Weighted clusters for a compass–Heisenberg-type model on the trillium lattice, K = (1, 1), J = 0.1

Spins 1/2 with Pauli matrices σ = (X, Y, Z) sit on the infinite trillium lattice (a chiral cubic net with three triangles at each site). Its 3D cell has four sites (A1 to A4), and A3(0,0,1) is A3 shifted by (0,0,1) cells. Each cell's twelve bonds form two symmetry classes:
class 1, K₁ = 1: x-bonds A1–A2, A1–A4, A2–A3(0,0,1), A3–A4(−1,0,−1); y-bonds A1–A2(0,−1,0), A1–A4(0,0,−1), A2–A3, A3–A4(−1,1,−1) (making a connected net)
class 2, K₂ = 1: z-bonds A1–A3, A1–A3(1,0,0), A2–A4(0,1,0), A2–A4(−1,1,0) (making chains)
H = Σ K σᵞᵢσᵞⱼ + J Σ σᵢ·σⱼ counts each bond once, with J = 0.1. Here γ is the bond's own axis. Bound the ground-state energy per site, e.

Bounds are rounded outwards (lower ones down, upper ones up). Unless stated otherwise, gaps and percentages come from the printed numbers.

Let k₁, k₂ be the means of ⟨σᵞσᵞ⟩ over each class and c₁, c₂ those of ⟨σ·σ⟩ over each class. Then e = 2k₁ + k₂ + 0.2 c₁ + 0.1 c₂. A symmetry that permutes the bonds' axes permutes X, Y and Z with them, by a rotation that includes time reversal if the permutation is odd. One bond is diagonal in Bell states, with levels −1.3, −0.9, 1.1, 1.1. Term by term, e ≥ −3 × 1.3 = −3.9000.

Any state bounds e from above. These repeat a unit along the given cell vectors, perhaps with commuting or disjoint gates on top, so that interval arithmetic can evaluate them on the infinite lattice.
optimized unit | repeated by | e ≤
eight unentangled spins | (1,0,0) (0,1,0) (0,0,2) | −1.1045
eight spins with 24 commuting gates exp(−iθSᶻSᶻ), one a bond, in local axes | (1,0,0) (0,1,0) (0,0,2) | −1.3577
one 16-site cluster | (1,1,1) (1,1,−1) (1,−1,1) | −1.2687
one 16-site cluster joined by three 4-site and one 3-site gate | (1,1,1) (1,1,−1) (1,−1,1) | −1.3514

For Anderson's cluster bound, spread one cell's total couplings, 8 for k₁, 4 for k₂, 0.8 for c₁ and 0.4 for c₂, over the matching terms in a cluster, to make an operator W. Averaged over its symmetry copies, ⟨W⟩ = 4e in the ground state, so e ≥ λ/4 for its lowest eigenvalue λ. The weights can be tuned, and other terms added with weights that cancel over equivalent places, since neither changes that average. These are five of 46 clusters tried with tuned weights, each the best trade-off of bound and simplicity in its size range, except V, picked as a weaker contrast:
I, a class-1 bond with three of its nine neighbours: A1, A2, A3, A4, A2(0,−1,0)
II, A1 with its six neighbours: A1, A2, A4(0,0,−1), A3, A3(1,0,0), A4, A2(0,−1,0)
III, A1 with its six neighbours and two further sites: A1, A2, A4(0,0,−1), A3, A3(1,0,0), A4, A2(0,−1,0), A1(0,−1,0), A1(0,0,1)
IV, a triangle with eight of its twelve neighbours: A1, A2, A3, A1(−1,0,0), A3(1,0,0), A4(0,0,−1), A4(−1,0,−1), A1(0,1,0), A3(0,0,1), A4(0,1,0), A4(−1,1,0)
V, a class-2 bond with seven of its nine neighbours and two further sites: A1, A3, A2, A4(0,0,−1), A4(−1,0,−1), A1(−1,0,0), A3(1,0,0), A2(0,−1,0), A2(0,0,−1), A4(−1,0,0), A4(0,1,−1)

The table has certified lower bounds on e, with the number of free weights in brackets. The gap is from a row's best bound to the best trial state's energy, relative to that energy's magnitude, 1.3577.
cluster | sites | bonds by class | equal weights | tuned weights | added pair terms | added four-site terms | gap | seconds
I | 5 | 4+2 | −1.8670 | −1.7991 (8) | −1.7880 (17) | none free | 32% | 0.1
II | 7 | 6+3 | −1.8266 | −1.7175 (6) | −1.7154 (12) | none free | 26% | 0.3
III | 9 | 8+3 | −1.9073 | −1.6882 (8) | −1.6810 (28) | not run | 24% | 1
IV | 11 | 10+5 | −1.8035 | −1.6583 (12) | −1.6163 (45) | not run | 19% | 11
V | 11 | 10+5 | −1.8792 | −1.7015 (12) | −1.6488 (49) | not run | 21% | 13
On IV, tuned weights close 33% of the gap from −1.8035 and added pair terms 9.4%.

Number the sites of IV from 1 to 11. Each row's terms share its weight evenly.
for | terms | equal weight | mean in a ground state of that W | tuned weight
k₁ | 1–2, 2–3 | 1.6 | −0.368 | 3.368
k₁ | 1–6, 3–7 | 1.6 | −0.335 | 1.244
k₁ | 2–8, 2–9 | 1.6 | −0.405 | 2.291
k₁ | 4–7, 5–6 | 1.6 | −0.769 | 0.228
k₁ | 8–10, 9–11 | 1.6 | −0.773 | 0.869
k₂ | 1–3 | 0.8 | −0.716 | 1.016
k₂ | 1–5, 3–4 | 1.6 | −0.513 | 0.592
k₂ | 2–10, 2–11 | 1.6 | −0.416 | 2.392
c₁ | 1–2, 2–3 | 0.16 | −0.066 | 0.445
c₁ | 1–6, 3–7 | 0.16 | 0.405 | 0.037
c₁ | 2–8, 2–9 | 0.16 | 0.086 | 0.161
c₁ | 4–7, 5–6 | 0.16 | −2.491 | 0.036
c₁ | 8–10, 9–11 | 0.16 | −2.530 | 0.121
c₂ | 1–3 | 0.08 | −1.798 | 0.191
c₂ | 1–5, 3–4 | 0.16 | −0.289 | 0.052
c₂ | 2–10, 2–11 | 0.16 | 0.075 | 0.157
Equal weights let k₁ be −0.773 on 8–10 but −0.335 on the equivalent 1–6. Tuning gives these two terms the weights 0.43 and 0.62, and both means become −0.484 in a mixture of the tuned W's lowest states. With these rounded weights, interval Cholesky factorization proves W ≥ −6.6330, so e ≥ −1.6583.

That optimum still tells apart operators that the lattice makes equivalent. Added terms equalize the sets (a), (b) and (c) in turn, each the best of up to four tried, using six of the 33 further free weights.
set | added terms | mean just before its turn | weight
(a) | Z₃Z₅, Z₁Z₄ | 0.474 | −0.23
(a) | Z₆Z₇ | 0.074 | −0.22
(a) | Z₁₀Z₁₁ | 0.698 | 0.45
(b) | X₁X₉, Y₃Y₈ | 0.503 | 0.39
(b) | X₄X₉, Y₅Y₈ | 0.040 | −0.39
(c) | X₁X₄, Y₃Y₅ | 0.312 | 0.24
(c) | X₃X₅, Y₁Y₄ | −0.109 | 0.1
(c) | X₆X₇, Y₆Y₇ | −0.008 | −0.26
(c) | X₁₀X₁₁, Y₁₀Y₁₁ | −0.074 | −0.08
The 16 earlier weights are now 3.47, 0.96, 2.6, 0.53, 0.44, 0.55, 0.42, 3.03, 0.36, 0.1, 0.19, 0.02, 0.13, 0.14, 0.1, 0.16. With this rounding, W ≥ −6.4947, so e ≥ −1.6237, a gain of 0.0346. With unrounded weights, the three steps bring 47%, 34% and 19% of the gain. The table's −1.6163 comes from a separate certificate, with all 45 free weights tuned to seven decimals.

The best lower bound is the table's entry for IV with added pair terms, whose certificate isn't printed. So −1.6163 ≤ e ≤ −1.3577, which is 0.2532 to 0.5118 below the unentangled state's −1.1045. Diagonalizing 16 sites with periods (1,0,1) (1,0,−1) (0,2,0) gives an uncertified −1.4603.
uncertified mean | optimum of cluster IV | best trial state | difference × coefficient in e
k₁ | −0.4656 | −0.5083 | −0.0854
k₂ | −0.5073 | −0.2064 | 0.3009
c₁ | −0.6280 | −0.5726 | 0.0111
c₂ | −0.5214 | −0.2026 | 0.0319
The last column adds up to 0.2585, which differs from cluster IV's gap of 0.2586 owing to rounding.

Retuning cluster IV, without added terms, at other values of J gives these bounds, beside its uncertified means:
J | e ≥ | k₁ | k₂ | c₁ | c₂
−0.5 | −1.3001 | −0.29 | −0.29 | 0.29 | 0.29
−0.3 | −1.2521 | −0.45 | −0.39 | 0.02 | −0.21
−0.1 | −1.3649 | −0.48 | −0.49 | −0.18 | −0.62
0.3 | −2.0728 | −0.47 | −0.46 | −0.85 | −0.51
0.5 | −2.5306 | −0.47 | −0.42 | −0.90 | −0.55
0.9 | −3.4983 | −0.45 | −0.38 | −0.93 | −0.60
Used as a trial state at another J, the original ground state has energy e + (2c₁ + c₂)(J − 0.1), which can't be below that row's bound. Since e ≤ −1.3577, J = 0.9 gives 2c₁ + c₂ ≥ (−3.4983 + 1.3577)/0.8 ≥ −2.676 and J = −0.3 gives 2c₁ + c₂ ≤ (−1.2521 + 1.3577)/(−0.4) ≤ −0.264.